Exactly solvable pieces for the spin-5/2 Heisenberg model on the martini lattice with centred triangles, J = (1, −1, 1/2)

Spins 5/2 sit on the infinite martini lattice with centred triangles. Its 2D cell has five sites (A1 to A3, B, C), and B(0,−1) is B shifted by (0,−1) cells. Each cell's nine bonds form three symmetry classes:
class 1, J₁ = 1: A1–A2, A1–A3, A2–A3 (making triangles)
class 2, J₂ = −1: A1–B(0,−1), A2–B, A3–B(−1,0) (making three-arm stars)
class 3, J₃ = 1/2: A1–C, A2–C, A3–C (spokes, making three-arm stars)
H = Σ J Sᵢ·Sⱼ counts each bond once, with ħ = 1. Bound the ground-state energy per site, e.

Decimal bounds are rounded outwards (lower ones down, upper ones up). Gaps and percentages come from the printed numbers.

Let cₖ be the mean of ⟨S·S⟩ over class k. The classes have 3/5, 3/5 and 3/5 bonds per site, so e = (3/5)c₁ − (3/5)c₂ + (3/10)c₃. An operator inequality on a small piece, averaged over its symmetry copies, constrains c₁, c₂ and c₃ in any state. Minimizing e under such constraints gives a lower bound. A piece's sites are numbered as listed, and a sum of spins shares its letter with its quantum number.

Single bonds allow −35/4 ≤ c₁, c₂, c₃ ≤ 25/4, so e ≥ −93/8, with the optimum c = (−35/4, 25/4, −35/4).

Stars.
(a) On the three-arm star {A1, A2, A3, C}, K = S₂+S₃+S₄ and T = S₁+K give S₁·K = (1/2)T(T+1) − (1/2)K(K+1) − 35/8, with minimum −85/4 at (K, T) = (15/2, 5) (next −75/4 at (13/2, 4), then −65/4 at (11/2, 3)). Its bonds 1–2, 1–3 (class 1) and 1–4 (class 3) give 2c₁ + c₃ ≥ −85/4, which the last optimum's −105/4 violates.
By c₂ ≤ 25/4 and (a), e = (3/5)(−c₂) + (3/10)(2c₁ + c₃) ≥ −15/4 − 51/8 = −81/8, now at c = (−85/12, 25/4, −85/12).

Simplices.
(b) On the triangle {A1, A2, A3}, T = S₁+S₂+S₃ gives S₁·S₂ + S₁·S₃ + S₂·S₃ = (1/2)T(T+1) − 105/8, with minimum −51/4 at T = 1/2 (next −45/4 at 3/2, then −35/4 at 5/2). Its three bonds of class 1 give 3c₁ ≥ −51/4, which the last optimum's −85/4 violates.
(c) On the tetrahedron {A1, A2, A3, C}, T = S₁+S₂+S₃+S₄ gives S₁·S₂ + S₁·S₃ + S₁·S₄ + S₂·S₃ + S₂·S₄ + S₃·S₄ = (1/2)T(T+1) − 35/2, with minimum −35/2 at T = 0 (next −33/2 at 1, then −29/2 at 2). Its bonds 1–2, 1–3, 2–3 (class 1) and 1–4, 2–4, 3–4 (class 3) give 3c₁ + 3c₃ ≥ −35/2, which the last optimum's −85/2 violates.
By c₂ ≤ 25/4, (b) and (c), e = (3/5)(−c₂) + (1/10)(3c₁) + (1/10)(3c₁ + 3c₃) ≥ −15/4 − 51/40 − 7/4 = −271/40, now at c = (−17/4, 25/4, −19/12).

Complete multipartite pieces gain nothing, as c = (−17/4, 25/4, −19/12) still satisfies the one inequality kept for these pieces: 2c₁ + 2c₃ ≥ −30, from equal weights on the square {A1, A2, A3, C} (opposite corners first).

Pieces with weighted inner bonds.
(d) On the tetrahedron {C, A1, A2, A3}, K = S₂+S₃+S₄ and T = S₁+K give 3S₁·K + 7(S₂·S₃ + S₂·S₄ + S₃·S₄) = (3/2)T(T+1) + 2K(K+1) − 105, with minimum −189/2 at (K, T) = (1/2, 2) and (3/2, 1) (next −177/2 at (3/2, 2), then −175/2 at (5/2, 0)). Its bonds 2–3, 2–4, 3–4 (class 1) and 1–2, 1–3, 1–4 (class 3), counted with their weights, give 21c₁ + 9c₃ ≥ −189/2, which the last optimum's −207/2 violates.
(e) On the tetrahedron {C, A1, A2, A3}, K = S₂+S₃+S₄ and T = S₁+K give 5S₁·K + 7(S₂·S₃ + S₂·S₄ + S₃·S₄) = (5/2)T(T+1) + K(K+1) − 455/4, with minimum −105 at (K, T) = (3/2, 1) and (5/2, 0) (next −100 at (5/2, 1), then −98 at (1/2, 2)). Its bonds 2–3, 2–4, 3–4 (class 1) and 1–2, 1–3, 1–4 (class 3), counted with their weights, give 21c₁ + 15c₃ ≥ −105, which the last optimum's −113 violates.
By c₂ ≤ 25/4, (d) and (e), e = (3/5)(−c₂) + (3/140)(21c₁ + 9c₃) + (1/140)(21c₁ + 15c₃) ≥ −15/4 − 81/40 − 3/4 = −261/40, now at c = (−15/4, 25/4, −7/4).

Trial states give upper bounds.
Point the spins in a plane, with A1 at 0°, A2 at 90°, A3 at 210°, B at 90°, C at 240°, and turn them by 240° and 90° per cell along the two axes. Then c₁ = (25/12)cos 90° + (25/12)cos 120° + (25/12)cos 150°, c₂ = (25/4)cos 0° and c₃ = (25/12)cos 30° + (25/12)cos 120° + (25/12)cos 150°, so e ≤ −5.7700.
Put A3 and C down and A1, A2 and B up, reversing with each step along the first axis. Then 2 of 3, 0 of 3 and 2 of 3 bonds are antiparallel, so c = (−25/12, 25/4, −25/12) and e ≤ −45/8 = −5.625.
On each antiparallel bond, with i up and j down, now apply exp(−2iθ SˣᵢSʸⱼ), and write s = sin θ, u = cos θ. These gates commute, and a partner of spin S shortens a site's mean spin by u^(2S). Summing 2S over a site's partners gives m = 10 (A1, A2, A3, C) and 0 (B). With g = uᵐ⁻¹, a gated bond's ⟨S·S⟩ is multiplied by gᵢgⱼ + s(gᵢ + gⱼ), and any other's by u^(2S) for each partner that its ends don't share:
  c₁ = 25/12 − (25/6)u¹⁸ − (25/3)su⁹
  c₂ = (25/4)u¹⁰
  c₃ = 25/12 − (25/6)u¹⁸ − (25/3)su⁹
At s = 0.07, c ≈ (−2.4737, 6.0984, −2.4737) and e ≤ −5.8853.

Each row keeps the pieces above it, except in the last column. Gaps run from the exact fractions above to the −5.8853 of the gated state, relative to its magnitude.
pieces added | inequalities kept for these pieces (the strongest for each left side) | e ≥ | gap | e ≥ from these and single bonds
single bonds | 6 | −11.6250 | 98% | −11.6250
stars | 10 | −10.1250 | 72% | −10.1250
simplices | 3 | −6.7750 | 15% | −6.7750
complete multipartite pieces | 1 | −6.7750 | 15% | −10.8750
pieces with weighted inner bonds | 170 | −6.5250 | 11% | −6.5250
The last column also rests on:
  for complete multipartite pieces, e = (3/10)c₁ + (3/5)(−c₂) + (3/20)(2c₁ + 2c₃) ≥ −21/8 − 15/4 − 9/2 = −87/8
Of the inequalities kept in all rows together, 178 aren't printed above, as no bound in the table needs them.

So −6.5250 ≤ e ≤ −5.8853. The gated state leaves slack 0.1516 in c₂ ≤ 25/4, 20.2890 in (d) and 15.9468 in (e). Multiplied by 3/5, 3/140 and 1/140, that is 14%, 68% and 18% of the gap of 0.6397. With e ≤ −5.8853, single bonds and the lettered inequalities force −4.250 ≤ c₁ ≤ −1.284; c₂ ≥ 5.183; −4.549 ≤ c₃ ≤ 1.383.

Varying J₃ alone also uses:
  15c₁ + 21c₃ ≥ −105, from weights 7 (1–2, 1–3, 1–4) and 5 (2–3, 2–4, 3–4) on the tetrahedron {C, A1, A2, A3}
  15c₁ + 27c₃ ≥ −255/2, from weights 9 (1–2, 1–3, 1–4) and 5 (2–3, 2–4, 3–4) on the tetrahedron {C, A1, A2, A3}
  15c₁ + 33c₃ ≥ −155, from weights 11 (1–2, 1–3, 1–4) and 5 (2–3, 2–4, 3–4) on the tetrahedron {C, A1, A2, A3}
The bound is then a broken line:
J₃ | optimal c | e ≥
0 to 3/7 | (−17/4, 25/4, −7/12) | −63/10 − (7/20)J₃
3/7 to 5/7 | (−15/4, 25/4, −7/4) | −6 − (21/20)J₃
5/7 to 7/5 | (−35/12, 25/4, −35/12) | −11/2 − (7/4)J₃
7/5 to 9/5 | (−7/4, 25/4, −15/4) | −24/5 − (9/4)J₃
9/5 to 2 | (−1/4, 25/4, −55/12) | −39/10 − (11/4)J₃